The first electron miniband of a nonpolar GaN/AlGaN superlattice with three layers in 3.3 nm

At zero in-plane momentum, an electron's envelope u(z) has H = −(d/dz) p (d/dz) + V, with p = (38.1/m) meV nm² for a relative mass m. These model layers repeat without end:

layer | material | d (nm) | V (meV) | m
1 | Al0.5Ga0.5N | 0.8 | 850 | 0.26
2 | GaN | 2 | 0 | 0.2
3 | Al0.1Ga0.9N | 0.5 | 160 | 0.21

Enclose miniband 1 for all Bloch vectors, in meV.

All bounds are rounded outwards (lower ones down, upper ones up). Widths, gaps and percentages come from the printed bounds.

A free (Neumann) cut lets u jump, so it can only lower the levels. A hard (Dirichlet) one forces u = 0, and can only raise them. Neither leaves any dependence on the Bloch vector. Cutting all three interfaces leaves boxes with levels V + p(jπ/d)², from j = 0 if free and j = 1 if hard. Here p ≈ 146.54, 190.50, 181.429 and pπ²/d² ≈ 2259.8, 470.04, 7162.5. Rounded outwards, the free levels start 0, 160 and the hard ones 471, 1881.

Each level is certified by a count. A layer's solution with end values u and w gives ⟨H − E⟩ = a(u² + w²) − 2buw, where q = √(|E − V|/p), a = pq cot qd and b = pq/sin qd (hyperbolic if E < V). Adding these forms gives an exact Schur complement, a cyclic matrix in which neighbouring interfaces couple by −b (the last by +b if u is antiperiodic). So the levels below E number Σ ⌊qd/π⌋, over layers with E > V, plus that matrix's negative pivots (Wittrick–Williams).

By Floquet theory the bottom of miniband 1 is the first periodic level. At E = 137.6, with p and q unrounded in the later columns:

layer | E − V | q | qd | a | b
1 | −712.4 | 2.2049 | 1.764 | 342.653 | 114.093
2 | 137.6 | 0.8499 | 1.700 | −20.999 | 163.260
3 | −22.4 | 0.3514 | 0.176 | 366.583 | 360.997

From the interface before layer 1, the diagonal is 709.236, 321.654, 345.584 and the corner entry −360.997. These rounded entries have pivots 709, 303, 0.32, of the same signs as the exact ones, so the count is 0 + 0 = 0 and the bottom is above 137.6.

The top of miniband 1 is the first antiperiodic level. At E = 185.3:

layer | E − V | q | qd | a | b
1 | −664.7 | 2.1298 | 1.704 | 333.48 | 117.48
2 | 185.3 | 0.9863 | 1.973 | −79.82 | 204.13
3 | 25.3 | 0.3734 | 0.187 | 358.63 | 364.97

From the interface before layer 1, the diagonal is 692.11, 253.66, 278.81 and the corner entry 364.97. These rounded entries have pivots 692, 234, −0.14, of the same signs as the exact ones, so the count is 0 + 1 = 1 and the top is below 185.3.

Bisecting on the same count gives the levels for each choice of cut:

cut at | bottom ≥ | top ≤ | excess over the last row's width | time
every interface | 0 | 471 | 890% | –
middle of layer 1 only | 137.0 | 186.0 | 3.0% | 50 ms on average
middle of layer 2 only | 127 | 481 | 644% | –
middle of layer 3 only | 85 | 241 | 228% | –
no cut | 137.69 | 185.26 | – | 32 ms

With no cut, the bottom is also at most 137.70 and the top at least 185.25, so the width lies in [47.55, 47.57]. Miniband 2 starts in [516.11, 516.12], so the gap above lies in [330.85, 330.87].